Raising a lower bound with batches of operators: 4 electrons in 5 orbitals of the cation C1=N[CH+]1 with its C3–H5 bond stretched to 1.95 Å

The cation C₂H₂N⁺ (SMILES C1=N[CH+]1, with its heavy atoms numbered from the left), with its C3–H5 bond stretched from 1.08 to 1.95 Å. Bond lengths in Å: N–C3 1.33; C1–C3 1.37. We keep 4 electrons in 5 localized RHF/6-31G orbitals, and freeze the other 16. Filled in the mean field: 1 = σ(C1–C3), 2 = σ(C3–H5). Empty: 3 = π*(N–C3), 4 = σ*(C3–H5), 5 = σ*(C1–C3).

Let a_p and b_p remove an up and a down electron from orbital p, and E_pq = a_p†a_q + b_p†b_q. Then H = Σ h_pq E_pq + ½ Σ (pq|rs) (E_pq E_rs − δ_qr E_ps) is defined by these rounded integrals, with h_pq = h_qp and (pq|rs) = (qp|rs) = (rs|pq). Any others are set to zero. That can drop small repulsion integrals, apart from their mean field, which we add to h. With that and the rounding, this H is only a model of the active space. Energies are in millihartree.
h11 = −2539, h22 = −2108, h33 = −1795, h44 = −1545, h55 = −1533, h12 = −127, h14 = 37, h15 = 169, h24 = −275, h25 = 55, h45 = 41
(11|11) = 701, (11|22) = 377, (11|33) = 457, (11|44) = 287, (11|55) = 639, (22|22) = 545, (22|33) = 429, (22|44) = 461, (22|55) = 400, (33|33) = 525, (33|44) = 317, (33|55) = 470, (44|44) = 566, (44|55) = 300, (55|55) = 632
(12|12) = 19, (13|13) = 21, (14|14) = 15, (15|15) = 154, (23|23) = 51, (24|24) = 136, (25|25) = 31, (34|34) = 17, (35|35) = 25, (45|45) = 14
(11|12) = 34, (11|14) = −41, (11|15) = 6, (11|24) = 97, (11|25) = −48, (11|45) = −14, (22|12) = 6, (22|14) = 10, (22|15) = −98, (22|24) = 86, (22|25) = 23, (22|45) = 24, (33|12) = 20, (33|14) = −17, (33|15) = −80, (33|24) = 119, (33|25) = −8, (33|45) = 15, (44|12) = −14, (44|14) = 33, (44|15) = −61, (44|24) = −61, (44|25) = 19, (44|45) = 19, (55|12) = 24, (55|14) = −38, (55|15) = −3, (55|24) = 110, (55|25) = −33, (55|45) = −4
(12|14) = 4, (12|15) = −19, (12|24) = 17, (12|25) = −20, (12|45) = −10, (13|23) = 18, (13|34) = 8, (13|35) = −20, (14|15) = −15, (14|24) = −21, (14|25) = −4, (14|45) = −4, (15|24) = −40, (15|25) = −4, (15|45) = −19, (23|34) = 28, (23|35) = −17, (24|25) = 4, (24|45) = 10, (25|45) = 17, (34|35) = −7

E₀ is the lowest energy of this finite-basis H for N↑ = 2 up and N↓ = 2 down electrons. Write u_p = a_p†a_p and d_p = b_p†b_p for the occupations. ⟨H⟩ is linear in the moments, the expectation values of normal-ordered products, which make up the reduced density matrices (RDMs). As H is real, we can take the state to be real, so that a product and its adjoint have the same moment. We also average every state over exchanging up and down, so that ⟨d1⟩ = ⟨u1⟩ and so on. Minimizing ⟨H⟩ over all values of the moments that meet a chosen set of necessary conditions is a semidefinite program, and gives a lower bound (the variational 2-RDM method, or bootstrap).

The N-representability conditions that we impose are:
- Sum rules: ⟨(N↑ − 2)X⟩ = ⟨(N↓ − 2)X⟩ = 0, where X is 1, a_p†a_q or b_p†b_q.
- Box bounds: a product of occupations has a moment between 0 and 1, and any other moment is within ±0.5.
- ⟨A†A⟩ ≥ 0 for each single operator A that is a product of one or two creators or annihilators.
- The square O†O has ⟨O†O⟩ ≥ 0 for every real combination O of the operators in a chosen basis, so that their moment matrix ⟨A†B⟩ is positive semidefinite. It has a block for each way of changing N↑ and N↓, up to exchanging them: a†a (with b†b and 1), a†b, aa, ba, a†a†, a†b†, a and a†. Complete blocks give the P (pair), Q (hole pair) and G (particle–hole) conditions.

This H is small enough to diagonalize, so we do that first. To make a trial state, we take the main kets of the exact lowest state, and optimize and round their amplitudes. This trial state, which we don't normalize, gives an upper bound. In its kets, pq creates the singlet pair a_p†b_q† + a_q†b_p†, and pp creates a_p†b_p†.
ψ = 200|11 22⟩ − 38|11 44⟩ − 15|22 55⟩ − 12|11 24⟩ − 9|11 33⟩ − 7|12 44⟩ + 4|15 24⟩ + 3|12 33⟩ − 3|22 44⟩ + 3|22 45⟩ + 3|44 55⟩ − 2|11 55⟩ + 2|14 22⟩ − 2|22 33⟩ + |15 44⟩ + |24 55⟩
Its energy is U ≈ −6623.900, and its correlation energy, counted from its first ket, is 46. The orbitals hold 1.98, 1.92, 0.00, 0.08 and 0.01 electrons, each rounded separately. By the gap we mean U minus the lower bound, and by a gain or loss a rise or fall of the lower bound. We also solve with complete blocks beforehand, and use that bound and E₀ to judge our progress and decide when to stop.

We start from the 111 operators that come nearest to annihilating ψ, and add 5 by a quick search that, after each solve, takes the candidate with the highest estimated gain per operator. That gives this basis:
Block a†a: all but the constant, u1, u2, a3†a1, a3†a2, a5†a2, d1, d2, b3†b1, b3†b2, b4†b1, b4†b2, b5†b1 and b5†b2
Block a†b: all but a3†b1, a3†b2, a4†b1, a4†b2, a5†b1 and a5†b2
Block aa: all but a2a1
Block ba: all but b1a1, b2a1, b1a2 and b2a2
Block a†a†: all but a3†a4†, a3†a5† and a4†a5†
Block a†b†: all but a3†b4†, a3†b5†, a4†b3†, a4†b4†, a4†b5†, a5†b3† and a5†b4†
Block a: a3, a4, a5
Block a†: a1†, a2†
The bound is then −6665.2.

For a large molecule, one solve for each operator is too slow, so here we add batches of up to 4. A candidate is an operator or small group that would give its block a negative eigenvalue at the minimizer, and its square is that of the lowest eigenvector. In each round we shortlist up to 80 candidates, by cheap estimates that use ψ. Choices are made before rounding, and ties or very near ties are broken arbitrarily. Gains, losses and computed bounds follow from the rounded gaps, so a very small gain or loss shows as zero. Moments, matrix entries, weights and other diagnostics are each rounded from unrounded values, so they can disagree in the last digits, or show as zero when small. Numbers are computed in floating point unless they are called proved. Proved bounds are rounded outwards, and the windows between them come from the printed numbers, as do percentages. By the minimizer we mean the optimal moments, taken near their analytic centre if they aren't unique.

If a square averages to −v at the minimizer, forcing it up to zero should raise the bound by about kv²/2, where k is its stiffness. A new operator often gains more than that, since it allows other squares too. One extra solve gives the stiffness of every square: 1/k = gᵀ(∇²Φ)⁻¹g, where g is the gradient of that average with respect to the independent moments, and Φ = −μ Σ log det is the interior-point solver's barrier, summed over the blocks and scalar inequalities, at the central path's point with μ = gap/200.

Candidates can overlap, if they push the minimizer the same way. With C_ij = g_iᵀ(∇²Φ)⁻¹g_j, the overlap of two is C_ij/√(C_ii C_jj), and a batch's joint estimate is the maximum of w·v − wᵀCw/2 over weights w ≥ 0. We fill batches in several ways: by violation per operator, by estimate per operator, by whatever adds most to the joint estimate per operator, and by estimate within each of the two most promising blocks, if that gives a full batch that is new. We then solve again for each batch and keep the best. The gains of single candidates and pairs are shown only for comparison, and the pairs are mostly those with the lowest and highest overlaps.

The dual solution is a certificate: it writes ⟨H⟩ as the bound plus nonnegative terms, such as weighted squares. A term's slack is its value in ψ, so the slacks add up to the gap and show where the bound, or ψ, falls short. In a tight certificate, an operator's square can therefore have a large weight only if the operator nearly annihilates ψ. A certificate's split into squares isn't unique, so squares that we quote in different places can come from different splits.

Round 1. The gap is 41.3.
Slack in each block or other part of the certificate, leaving out any that rounds to zero: a†a 18.5, a†b 4.4, aa 0.3, ba 2.5, a†b† 15.6.
The off-diagonal moments that lower the minimizer's energy most, relative to ψ, are ⟨a2†b2†b4a4⟩ = −0.26 (−0.18 in ψ; coefficient 272 in ⟨H⟩, counting every term with this moment), ⟨a1†b1†b5a5⟩ = −0.13 (−0.07 in ψ; coefficient 308 in ⟨H⟩) and ⟨a2†b2†b3a3⟩ = −0.17 (−0.04 in ψ; coefficient 102 in ⟨H⟩).
The candidates in any of the batches:
add | lowest eigenvector of the enlarged matrix | eigenvalue −v | eigenvector's square in ψ | k | kv²/2 | gain
b4†b2 | 0.6 a2†a4 − 0.6 b1†b5 + 0.4 b2†b4 + 0.2 b4†b2 + … | −0.022 | 0.021 | 18000 | 4.4 | 4.6
b5†b1 | 0.7 a1†a5 − 0.6 b2†b4 − 0.2 a4†a2 + 0.1 b5†b1 + … | −0.018 | 0.019 | 19000 | 3.1 | 3.7
a3†b2 | 0.9 a2†b3 + 0.3 a1†b3 − 0.2 a3†b2 − 0.1 a3†b4 + … | −0.029 | 0.020 | 7100 | 3.0 | 5.1
a4†b2 | 0.9 a2†b4 − 0.3 a4†b2 − 0.2 a2†b5 − 0.2 a1†b5 + … | −0.040 | 0.013 | 4400 | 3.5 | 5.9
b1a1 | 0.9 b5a5 + 0.2 b4a4 + 0.2 b5a1 + 0.1 b1a1 + … | −0.021 | 0.0081 | 24000 | 5.3 | 4.3
b2a1 | 0.8 b3a3 − 0.5 b5a5 − 0.3 b5a4 + 0.1 b2a1 + … | −0.0081 | 0.0086 | 11000 | 0.4 | 0.7
b1a2 | 0.8 b3a3 − 0.5 b5a5 − 0.3 b4a5 + 0.1 b1a2 + … | −0.0081 | 0.0086 | 11000 | 0.4 | 0.7
b2a2 | 0.7 b4a4 + 0.5 b3a3 + 0.3 b2a2 + 0.3 b5a5 + … | −0.11 | 0.026 | 2800 | 17 | 21.5
a4†b4† | 0.9 a2†b2† + 0.3 a4†b4† + 0.2 a1†b1† + 0.1 a3†b3† + … | −0.072 | 0.028 | 5200 | 13 | 17.6
a4†b5† | 0.7 a1†b2† + 0.4 a1†b1† + 0.4 a2†b1† − 0.09 a4†b5† + … | −0.0064 | 0.017 | 24000 | 0.5 | 1.8
Some pairs of them:
one | other | overlap | gain from both
b4†b2 | b5†b1 | 0.65 | 5.0
b5†b1 | a4†b4† | −0.41 | 22.9
b1a1 | a4†b4† | 0.25 | 20.8
b2a1 | b1a2 | 1.00 | 1.2
The batches:
filled by | candidates | sum of estimates | joint estimate | gain
most violated | b2a2; a4†b4†; a4†b2; a3†b2 | 36.5 | 19 | 26.5
highest estimates | b2a2; a4†b4†; b1a1; b4†b2 | 39.7 | 30 | 32.0
best joint estimate | b2a2; b5†b1; a4†b4†; a4†b5† | 33.6 | 36 | 31.3
block ba only | b2a2; b1a1; b2a1; b1a2 | 23.1 | 20 | 31.7
We keep b4†b2, b1a1, b2a2 and a4†b4†.

Round 2. The gap is 9.26.
Slack by part: a†a 2.9, a†b 1.0, aa 0.3, ba 1.8, a†b† 3.3.
Off the diagonal, the energy is lowered most by ⟨a1†b2†b3a3⟩ = −0.07 (−0.01 in ψ; coefficient 72 in ⟨H⟩), ⟨a1†b1†b5a5⟩ = −0.086 (−0.074 in ψ; coefficient 308 in ⟨H⟩), ⟨a1†b2†b4a5⟩ = 0.041 (0.019 in ψ; coefficient −160 in ⟨H⟩) and ⟨d2a1†a5⟩ = 0.006 (−0.001 in ψ; coefficient −392 in ⟨H⟩).
The candidates in any of the batches:
add | eigenvector | −v | in ψ | k | kv²/2 | gain
u2 | 0.6 b2†b4 + 0.5 b2†b5 − 0.4 b1†b5 + 0.07 u2 + … | −0.0034 | 0.0025 | 83000 | 0.48 | 0.82
a3†a2 | 0.8 b1†b3 + 0.5 b2†b3 − 0.1 b4†b3 + 0.1 a3†a2 + … | −0.0068 | 0.0036 | 48000 | 1.1 | 2.05
b3†b2 | 0.8 a1†a3 + 0.5 a2†a3 − 0.1 a4†a3 + 0.1 b3†b2 + … | −0.0068 | 0.0036 | 48000 | 1.1 | 2.05
b5†b1 | 0.6 b1†b5 + 0.6 a1†a5 − 0.2 a2†a4 + 0.07 b5†b1 + … | −0.0019 | 0.0021 | 380000 | 0.69 | 0.99
b2a1 | 0.7 b3a3 − 0.4 b4a4 − 0.4 b5a4 + 0.1 b2a1 + … | −0.012 | 0.0078 | 26000 | 1.9 | 2.83
b1a2 | 0.7 b3a3 − 0.4 b4a4 − 0.4 b4a5 + 0.1 b1a2 + … | −0.012 | 0.0078 | 26000 | 1.9 | 2.83
Some pairs of them:
one | other | overlap | gain from both
u2 | b5†b1 | 0.17 | 1.59
a3†a2 | b3†b2 | 1.00 | 2.06
a3†a2 | b5†b1 | 0.03 | 2.60
b2a1 | b1a2 | 1.00 | 4.49
The batches:
filled by | candidates | sum of estimates | joint estimate | gain
most violated | b2a1; b1a2; a3†a2; b3†b2 | 6.0 | 2.3 | 4.61
highest estimates | b2a1; b1a2; a3†a2; b3†b2 | 6.0 | 2.3 | 4.61
best joint estimate | b2a1; b5†b1; a3†a2; u2 | 4.17 | 2.9 | 4.64
block a†a only | a3†a2; b3†b2; b5†b1; u2 | 3.37 | 2.0 | 3.47
We keep u2, a3†a2, b5†b1 and b2a1. To see why a1†a5 and b5†b1 go together, note that a1†a5|22 55⟩ = b5†b1|11 22⟩. These kets have amplitudes −15 and 200 in ψ, so they cancel in a1†a5 + 0.075 b5†b1. Its square averages to 0.0010 in ψ, against 0.0066 for a1†a5 alone.

Round 3. The gap is 4.62.
Slack by part: a†a 1.36, a†b 0.55, aa 0.16, ba 1.70, a†b† 0.85.
Terms with most slack, taking at most one from each block: the square of b3a3 + 0.62 b2a4 − 0.47 b4a4 + 0.46 b5a5 + … with weight 227 has 0.7; the square of b1†b3 + 0.81 b2†b3 + 0.34 a4†a3 − 0.24 a5†a3 + … with weight 209 has 0.41; the square of a1†b2 + 0.55 a1†b5 + 0.5 a1†b4 − 0.37 a1†b1 + … with weight 58 has 0.40.
Off the diagonal, the energy is lowered most by ⟨a1†a5⟩ = −0.008 (−0.003 in ψ; coefficient 676 in ⟨H⟩), ⟨a1†b2†b4a5⟩ = 0.032 (0.019 in ψ; coefficient −160 in ⟨H⟩), ⟨a1†b1†b5a5⟩ = −0.080 (−0.074 in ψ; coefficient 308 in ⟨H⟩) and ⟨a1†b2†b3a3⟩ = −0.038 (−0.014 in ψ; coefficient 72 in ⟨H⟩).
The candidates in any of the batches:
add | eigenvector | −v | in ψ | k | kv²/2 | gain
1 | 0.4 u2 + 0.3 b2†b5 + 0.3 u3 − 0.4 + … | −0.0014 | 0.0012 | 250000 | 0.25 | 0.73
u1 | 0.4 u1 − 0.4 u2 − 0.4 b2†b5 − 0.3 a4†a5 + … | −0.0027 | 0.0016 | 99000 | 0.36 | 0.73
a3†a1 | 0.7 b2†b3 + 0.7 b1†b3 + 0.1 a2†a3 + 0.04 a3†a1 + … | −0.0015 | 0.0011 | 350000 | 0.39 | 0.53
d1 | 0.5 d1 − 0.5 u2 − 0.3 b2†b5 − 0.3 a2†a5 + … | −0.0027 | 0.0017 | 100000 | 0.36 | 0.94
a5†b1 | 0.7 a1†b5 + 0.5 a2†b2 + 0.3 a1†b2 − 0.07 a5†b1 + … | −0.0022 | 0.0011 | 52000 | 0.13 | 0.22
a2a1 | 0.9 a4a2 + 0.3 a5a2 − 0.2 a4a1 − 0.01 a2a1 + … | −0.000077 | 0.000061 | 3800000 | 0.01 | 0.04
b1a2 | 0.6 b3a3 − 0.5 b4a4 − 0.4 b5a4 + 0.07 b1a2 + … | −0.0044 | 0.0029 | 85000 | 0.82 | 0.73
Some pairs of them:
one | other | overlap | gain from both
1 | u1 | 0.91 | 0.73
1 | d1 | 0.79 | 1.12
a2a1 | b1a2 | −0.23 | 0.80
The batches:
filled by | candidates | sum of estimates | joint estimate | gain
most violated | b1a2; u1; d1; a5†b1 | 1.67 | 1.2 | 1.92
highest estimates | b1a2; d1; a3†a1; u1 | 1.93 | 1.3 | 1.89
best joint estimate | b1a2; u1; a3†a1; a2a1 | 1.58 | 1.4 | 1.66
block a†a only | d1; a3†a1; u1; 1 | 1.36 | 0.78 | 1.53
We keep u1, d1, a5†b1 and b1a2. The new certificate has u1 in the square of b2†b4 + 0.97 u5 − 0.77 u3 + 0.59 u1 + …, with weight 71.

Round 4. The gap is 2.695.
Slack by part: a†a 1.16, a†b 0.39, aa 0.06, ba 0.87, a†b† 0.22.
Terms with most slack: the square of u4 + 0.99 u2 − 0.94 d1 − 0.83 d5 + … with weight 197 has 0.6; the square of b3a3 + 0.93 b5a5 − 0.21 b5a4 − 0.21 b4a5 + … with weight 333 has 0.36; the square of a5†b5 + 0.39 a1†b1 − 0.26 a1†b5 − 0.23 a4†b5 + … with weight 409 has 0.26.
The candidates in any of the batches:
add | eigenvector | −v | in ψ | k | kv²/2 | gain
a3†a1 | 0.7 b2†b3 + 0.7 b1†b3 + 0.1 a4†a3 + 0.03 a3†a1 + … | −0.00067 | 0.00033 | 520000 | 0.12 | 0.086
b3†b1, b3†b2 | 0.7 a2†a3 + 0.6 a1†a3 + 0.2 b2†b3 + 0.2 b1†b3 + … | −0.00073 | 0.00030 | 430000 | 0.11 | 0.086
b4†b1 | 0.6 a2†a4 + 0.6 b2†b4 + 0.2 a1†a5 − 0.03 b4†b1 + … | −0.00025 | 0.00045 | 1500000 | 0.047 | 0.059
a3†b2 | 0.6 a4†b3 − 0.5 a5†b3 − 0.5 a2†b3 + 0.04 a3†b2 + … | −0.00014 | 0.0014 | 160000 | 0.002 | 0.002
a4†b1 | 0.7 a1†b5 − 0.3 a1†b1 − 0.3 a2†b2 + 0.015 a4†b1 + … | −0.00015 | 0.00040 | 210000 | 0.002 | 0.027
a4†b2 | 0.7 a1†b5 − 0.5 a2†b4 − 0.2 a2†b2 + 0.1 a4†b2 + … | −0.0045 | 0.00081 | 8100 | 0.082 | 0.121
a5†b2 | 0.6 a5†b5 − 0.5 a1†b5 + 0.3 a1†b1 − 0.024 a5†b2 + … | −0.00029 | 0.00072 | 510000 | 0.021 | 0.070
a4†b5† | 0.8 a1†b1† + 0.3 a2†b1† + 0.3 a1†b2† − 0.03 a4†b5† + … | −0.00052 | 0.00089 | 440000 | 0.059 | 0.085
a4†b5†, a5†b4† | 0.7 a1†b1† + 0.4 a1†b2† + 0.4 a2†b1† + 0.2 a2†b2† + … | −0.0012 | 0.00079 | 120000 | 0.086 | 0.173
a5†b4† | 0.8 a1†b1† + 0.3 a1†b2† + 0.3 a2†b1† − 0.03 a5†b4† + … | −0.00052 | 0.00089 | 440000 | 0.059 | 0.085
Some pairs of them:
one | other | overlap | gain from both
a3†a1 | b3†b1, b3†b2 | 0.88 | 0.092
b3†b1, b3†b2 | a4†b5† | 0.08 | 0.155
a4†b1 | a5†b2 | −0.22 | 0.090
a4†b5† | a5†b4† | 1.00 | 0.173
The batches:
filled by | candidates | sum of estimates | joint estimate | gain
most violated | a4†b2; a3†a1; a4†b5†, a5†b4† | 0.288 | 0.23 | 0.319
highest estimates | a3†a1; a4†b2; a4†b5†; a5†b4† | 0.320 | 0.22 | 0.319
best joint estimate | a3†a1; a4†b2; b4†b1; a4†b5† | 0.308 | 0.28 | 0.317
block a†a only | a3†a1; b3†b1, b3†b2; b4†b1 | 0.277 | 0.17 | 0.153
block a†b only | a4†b2; a5†b2; a4†b1; a3†b2 | 0.107 | 0.12 | 0.207
We keep a3†a1, a4†b2, a4†b5† and a5†b4†.

With 16 operators added, the bound is −6626.276 and the gap is 2.376. We stop here, because little is left to gain in this way.

To judge what completing one block would gain, we can add up kv²/2 over the negative eigenvectors that it would have at the last minimizer:
block | lowest eigenvalue | Σ kv²/2 | gain
a†a | −0.00052 | 0.082 | 0.180
a†b | −0.00048 | 0.039 | 0.110
aa | −0.000086 | 0.007 | 0.018
a†a† | 0.0007 | 0 | 0.000
a†b† | 0 | 0 | 0.000
Completing every block, which gives all of P, Q and G, would leave a gap of 2.120. Adding the T1 and T2 conditions as well, ⟨O†O + OO†⟩ ≥ 0 for every cubic O, would leave 0.443.

The sum-of-squares certificate for the conditions that we chose, rounded to rational numbers and verified in exact arithmetic, proves E₀ ≥ −6626.276. These are some of its main squares:
weight | operator | slack
577 | b5a5 − 0.1 b5a4 − 0.1 b4a5 + 0.08 b1a1 + … | 0.30
490 | a1†a5 + 0.93 b1†b5 − 0.26 a2†a4 − 0.23 u2 + … | 0.23
320 | b2†b4 + 0.28 a2†a4 − 0.24 b1†b4 + 0.23 u5 + … | 0.18
296 | b4a4 − 0.4 b4a2 − 0.4 b2a4 + 0.14 b2a2 + … | 0.13
270 | u3 − 0.81 d3 + 0.41 u2 + 0.38 u4 + … | 0.16
181 | d5 + 0.82 d1 − 0.63 u4 − 0.57 u2 + … | 0.25
Note that b5a5|22 55⟩ = b1a1|11 22⟩. These kets have amplitudes −15 and 200 in ψ, so they cancel in b5a5 + 0.075 b1a1. Its square averages to 0.00011 in ψ, against 0.0057 for b5a5 alone.
Since a1†a5 takes an electron from the nearly empty σ*(C1–C3), it nearly annihilates ψ, and its square averages to only 0.0066 there.
Since b1†b4 puts an electron into the nearly full σ(C1–C3), it nearly annihilates ψ, and its square averages to only 0.0023 there.

With the trial state, we have proved −6626.276 ≤ E₀ ≤ −6623.899, a window of 2.377, or 5.2% of ψ's correlation energy. Our earlier diagonalization gave E₀ ≈ −6624.339, so the lower bound is off by 1.937 and the upper by 0.440.